Thermal correlation of the spin-½ transverse-field Ising antiferromagnet on the two-sided comb at T = 3

The infinite two-sided comb has sites A, B and C in each cell (x). With a bare letter meaning cell 0, the bonds of type 1 are the translates of A–A(1); those of type 2 are the translates of A–B and A–C. Each site has Pauli matrices X, Y, Z, and H is the sum of XᵢXⱼ over bonds of type 1, (1/2) XᵢXⱼ over bonds of type 2 and −2 Zᵢ over sites. Bound ⟨X₁X₂⟩, where spin 1 is on A and spin 2 is on A(1), in any equilibrium state at temperature T = 3 that has all of H's symmetries.

Bounds are rounded outwards (lower ones down, upper ones up), unless marked "about". Gaps come from the printed numbers.

In equilibrium no local operator a can lower the free energy, which gives the energy–entropy balance ⟨a†[H,a]⟩/T ≥ ⟨a†a⟩ ln(⟨a†a⟩/⟨aa†⟩). The right side is convex, and so at least its tangent (1 + t)⟨a†a⟩ − c⟨aa†⟩ whenever c ≥ eᵗ.

Number the nearby sites 3 = A(−1), 4 = B, 5 = C, 6 = A(2), 7 = B(1), 8 = C(1). Then [H, X₁] = −4iY₁ and [H, Z₁] = −2iY₁X₂ − 2iY₁X₃ − iY₁X₄ − iY₁X₅, and so on. Symmetry, with complex conjugation, reduces the averages needed below to m₁ = ⟨X₁X₂⟩, m₂ = ⟨Y₁Y₂⟩, m₃ = ⟨Z₁Z₂⟩, m₄ = ⟨X₁X₄⟩, m₅ = ⟨X₂X₃⟩, m₆ = ⟨X₂X₄⟩, m₇ = ⟨Z₁X₂X₃⟩, m₈ = ⟨X₁X₂Z₃⟩, m₉ = ⟨Z₁⟩ and m₁₀ = ⟨Z₁X₂X₄⟩. Each inequality is scaled to whole numbers.

For a lower bound:
a = Z₂ − iX₁Y₂ + iY₁X₂ − Z₁ has ⟨a†a⟩ = 4 − 4m₁ − 4m₂ − 4m₃, ⟨aa†⟩ = 4 + 4m₁ + 4m₂ − 4m₃ and ⟨a†[H,a]⟩ = 8 − 16m₁ − 8m₂ − 8m₃ − 8m₄ + 8m₅ + 8m₆, and with t = 2, c = 15/2 gives 31 + 55m₁ + 59m₂ − 31m₃ − 4m₄ + 4m₅ + 4m₆ ≥ 0.
a = −iY₂ + X₁Z₂ + iY₁ − Z₁X₂ has ⟨a†a⟩ = 4 − 4m₁ − 4m₂ − 4m₃, ⟨aa†⟩ = 4 + 4m₁ − 4m₂ + 4m₃ and ⟨a†[H,a]⟩ = 8 − 16m₁ − 8m₂ − 8m₃ − 8m₄ + 8m₅ + 8m₆, and with t = 2, c = 15/2 gives 31 + 55m₁ − 31m₂ + 59m₃ − 4m₄ + 4m₅ + 4m₆ ≥ 0.
The positive operator (1 − Y₁Y₃)(1 + X₁X₂Z₃) gives 1 − m₂ − m₇ + m₈ ≥ 0.
The positive operator (1 − Z₃)(1 + X₁X₂) gives 1 + m₁ − m₈ − m₉ ≥ 0.
Stationarity, ⟨[H, X₁Y₂]⟩ = 0, gives 2m₁ − 2m₂ + m₇ + m₉ + m₁₀ = 0.
Added with weights 11, 6, 153, 153, 153, these make 833 + 1394m₁ + 4m₂ + 13m₃ − 68m₄ + 68m₅ + 68m₆ + 153m₁₀ ≥ 0. As no m exceeds 1 in size, m₁ ≥ −71/82, about −0.866.

For an upper bound:
a = X₁X₂ + Y₁Y₂ + Z₁Z₂ has ⟨a†a⟩ = 3 − 2m₁ − 2m₂ − 2m₃, ⟨aa†⟩ = 3 − 2m₁ − 2m₂ − 2m₃ and ⟨a†[H,a]⟩ = −8m₁ − 8m₄ + 8m₅ + 8m₆, and with t = 0, c = 1 gives −m₁ − m₄ + m₅ + m₆ ≥ 0.
a = Z₂ + X₁X₂ + Y₁Y₂ + Z₁ has ⟨a†a⟩ = 4, ⟨aa†⟩ = 4 and ⟨a†[H,a]⟩ = −12m₁ + 4m₂ − 8m₄ + 8m₇ + 8m₁₀, and with t = 0, c = 1 gives −3m₁ + m₂ − 2m₄ + 2m₇ + 2m₁₀ ≥ 0.
a = Z₂ + iX₁Y₂ − iY₁X₂ − Z₁ has ⟨a†a⟩ = 4 + 4m₁ + 4m₂ − 4m₃, ⟨aa†⟩ = 4 − 4m₁ − 4m₂ − 4m₃ and ⟨a†[H,a]⟩ = −8 − 16m₁ − 8m₂ + 8m₃ − 8m₄ − 8m₅ − 8m₆, and with t = 1/2, c = 5/3 gives −3 − 27m₁ − 23m₂ + 3m₃ − 4m₄ − 4m₅ − 4m₆ ≥ 0.
a = X₂ + iY₂ − X₁ − iY₁ has ⟨a†a⟩ = 4 − 2m₁ − 2m₂ − 4m₉, ⟨aa†⟩ = 4 − 2m₁ − 2m₂ + 4m₉ and ⟨a†[H,a]⟩ = −16 + 8m₂ − 4m₃ − 4m₄ + 4m₇ + 20m₉ + 4m₁₀, and with t = −1, c = 3/8 gives −46 − 9m₁ + 23m₂ − 16m₃ − 16m₄ + 16m₇ + 98m₉ + 16m₁₀ ≥ 0.
Stationarity, ⟨[H, X₁Y₂]⟩ = 0, gives −2m₁ + 2m₂ − m₇ − m₉ − m₁₀ = 0.
Added with weights 43, 39, 11, 1, 94, these make −79 − 654m₁ − 3m₂ + 17m₃ − 181m₄ − m₅ − m₆ + 4m₉ ≥ 0. As no m exceeds 1 in size, m₁ ≤ 64/327, about 0.196.

Imposing this for every a on k connected sites, at 12 equally spaced t up to ±2.2, with stationarity and positive density matrices on k + 1 sites, is a semidefinite program. Gaps are relative to the size of a 14-site cluster's uncertified −0.25.
k | shapes of k sites | unknown averages | m₁ ≥ | m₁ ≤ | gap | time
1 | 2 | 8 | −0.965 | 0.409 | 550% | 0.1 s
2 | 2 | 34 | −0.457 | −0.098 | 144% | 0.2 s
3 | 3 | 187 | −0.354 | −0.172 | 73% | 3 s

At k = 3, the range is [−0.765, 0.765] without the balance inequalities, [−0.541, −0.161] with only the negative t, [−0.364, −0.136] with only the positive t, and [−0.370, −0.153] with four t up to ±1.8. Leaving out stationarity gives [−0.418, −0.126]. At other temperatures, with the t spaced to suit, it is [−0.091, −0.074] at T = 12, [−0.188, −0.125] at T = 6, [−0.470, −0.184] at T = 3/2 and [−0.453, −0.195] at T = 3/4.